Sturmian bounds for H₆⁵⁺ as a piece of the body-centred cubic lattice

Nuclei 1–6, each of charge 1, are fixed at (0,1,0), (0,1,2), (1,0,1), (2,1,0), (2,1,2) and (3,2,1), in units of 2/√3. An electron in ℝ³, at distances r₁, …, r₆ from them, has H = −½Δ − 1/r₁ − … − 1/r₆ in atomic units. We enclose its ground energy E.

Bounds are rounded outwards (lower ones down, upper ones up), and the ratios Mv/v up for E's lower bound and down for its upper one. Gaps and percentages of −E come from the printed bounds.

The point group Cs makes the sites within {1,2} and {4,5} equivalent. The table gives the distances Rᵢⱼ, the potential of the other charges Zⱼ, and ⟨H⟩ (rounded up) in each nucleus's own 1s orbital. Distances, overlaps and matrices are shown rounded, but used unrounded.
site | to 1 | to 2 | to 3 | to 4 | to 5 | to 6 | Σ Zⱼ/Rᵢⱼ | 1s energy
1 | 0 | 2.31 | 2 | 2.31 | 3.27 | 3.83 | 1.93 | −2.37
3 | 2 | 2 | 0 | 2 | 2 | 3.27 | 2.31 | −2.69
4 | 2.31 | 3.27 | 2 | 0 | 2.31 | 2 | 2.17 | −2.58
6 | 3.83 | 3.83 | 3.27 | 2 | 2 | 0 | 1.83 | −2.27
Site 3 gives E ≤ −2.69, and merging all 6 units of charge gives E ≥ −18.

In the inner product of −½Δ + k²/2, k/rᵢ = Σₙ Pᵢₙ/n, where Pᵢₙ projects on the n² Sturmians of shell n about site i (hydrogen orbitals, all with exponent k). So H ≥ −k²/2 exactly when K = Σ ZᵢPᵢₙ/n is at most k (Birman–Schwinger). Past shell N, replacing 1/n by 1/(N+1) raises K and gives a lower bound on E, while replacing it by 0 gives an upper bound. As Σₙ Pᵢₙ = 1, either leaves a finite matrix.

For N = 1, K ≤ 3 + ½Σ ZᵢPᵢ₁, and that sum's nonzero eigenvalues are those of Mᵢⱼ = S(Rᵢⱼ)Zⱼ, with the overlap S(R) = (1+kR)e^(−kR). For a positive v, the top one lies between the least and greatest (Mv)ᵢ/vᵢ (Collatz–Wielandt). At k = 3.55, S(2) = 0.0067, S(2.31) = 0.0025 and the rest are under 0.0005. With v = 1 the greatest ratio is 1.027. So K ≤ 3 + 1.027/2 ≤ 3.55, and E ≥ −6.30125.
For the upper bound, K ≥ Σ ZᵢPᵢ₁. At k = 1.55, S(2) = 0.185, S(2.31) = 0.128, S(3.27) = 0.038 and S(3.83) = 0.018. Here are M, with its columns summed over equivalent sites, and a v:
M | 1,2 | 3 | 4,5 | 6 | v | Mv/v
1 | 1.128 | 0.185 | 0.166 | 0.018 | 4 | 1.630
3 | 0.369 | 1 | 0.369 | 0.038 | 6 | 1.579
4 | 0.166 | 0.185 | 1.128 | 0.185 | 5 | 1.629
6 | 0.037 | 0.038 | 0.369 | 1 | 4 | 1.555
So K reaches 1.555 ≥ 1.55, and E ≤ −1.20125.

More shells, with k tuned, give these bounds in interval arithmetic. Only functions invariant under Cs are needed, as the ground state is positive.
N | functions | tail 6/(N+1) | lower | upper | gap/(−E) | time
1 | 4 | 3 | −6.16 | −1.24 | 162% | 30 ms
2 | 18 | 2 | −3.77 | −1.93 | 60% | 30 ms
3 | 48 | 3/2 | −3.20 | −2.53 | 22% | 30 ms
4 | 100 | 6/5 | −3.10 | −2.88 | 7.2% | 40 ms
6 | 294 | 6/7 | −3.059 | −3.023 | 1.2% | 0.1 s
8 | 648 | 2/3 | −3.052 | −3.036 | 0.53% | 0.5 s
11 | 1584 | 1/2 | −3.0483 | −3.0423 | 0.20% | 3.8 s
From N = 6 to 11 the gap falls like N^−3.0. The upper bound passes site 3's −2.69 by N = 4. An uncertified Ritz calculation in 294 Gaussians gives −3.0461.

A cut only misprices the weight beyond it. Here, uncertified, are the N = 11 trial state's weights ⟨Pᵢₙ⟩ in percent, the Gaussians' ⟨1/rᵢ⟩ = −∂E/∂Zᵢ, and the same derivative of the N = 2 lower bound.
site | n=1 | 2 | 3 | 4 | 5 | 6 | n>6 | ⟨1/rᵢ⟩ | at N=2
1 | 6.1 | 16.9 | 32.0 | 29.4 | 10.3 | 2.2 | 3.1 | 0.525 | 0.973
3 | 27.3 | 35.3 | 25.7 | 8.2 | 1.7 | 0.7 | 1.1 | 0.836 | 1.34
4 | 15.4 | 26.9 | 32.2 | 19.2 | 3.6 | 0.8 | 1.9 | 0.676 | 1.12
6 | 3.0 | 9.9 | 23.7 | 30.5 | 20.2 | 7.6 | 5.1 | 0.436 | 0.934
So ⟨−½Δ⟩ ≈ −3.046 + 2×0.525 + 0.836 + 2×0.676 + 0.436 ≈ 0.63. Cutting only some sites from 8 shells to 2 drops the lower bound from −3.052 to −3.266 for {1,2} (7.0% of −E), −3.193 for {6} (4.6%), −3.163 for {4,5} (3.6%) and −3.078 for {3} (0.85%).

Changing the charge of {3}, at N = 8:
charge | E
0.25 | [−2.544, −2.529]
0.5 | [−2.693, −2.679]
0.75 | [−2.859, −2.845]
1 | [−3.052, −3.036]
1.25 | [−3.286, −3.263]
1.5 | [−3.583, −3.540]
E is concave in it, with slope −⟨1/r₃⟩. So the chords from 1 to 0.75 and 1.25 prove 0.70 ≤ ⟨1/r₃⟩ ≤ 1.00.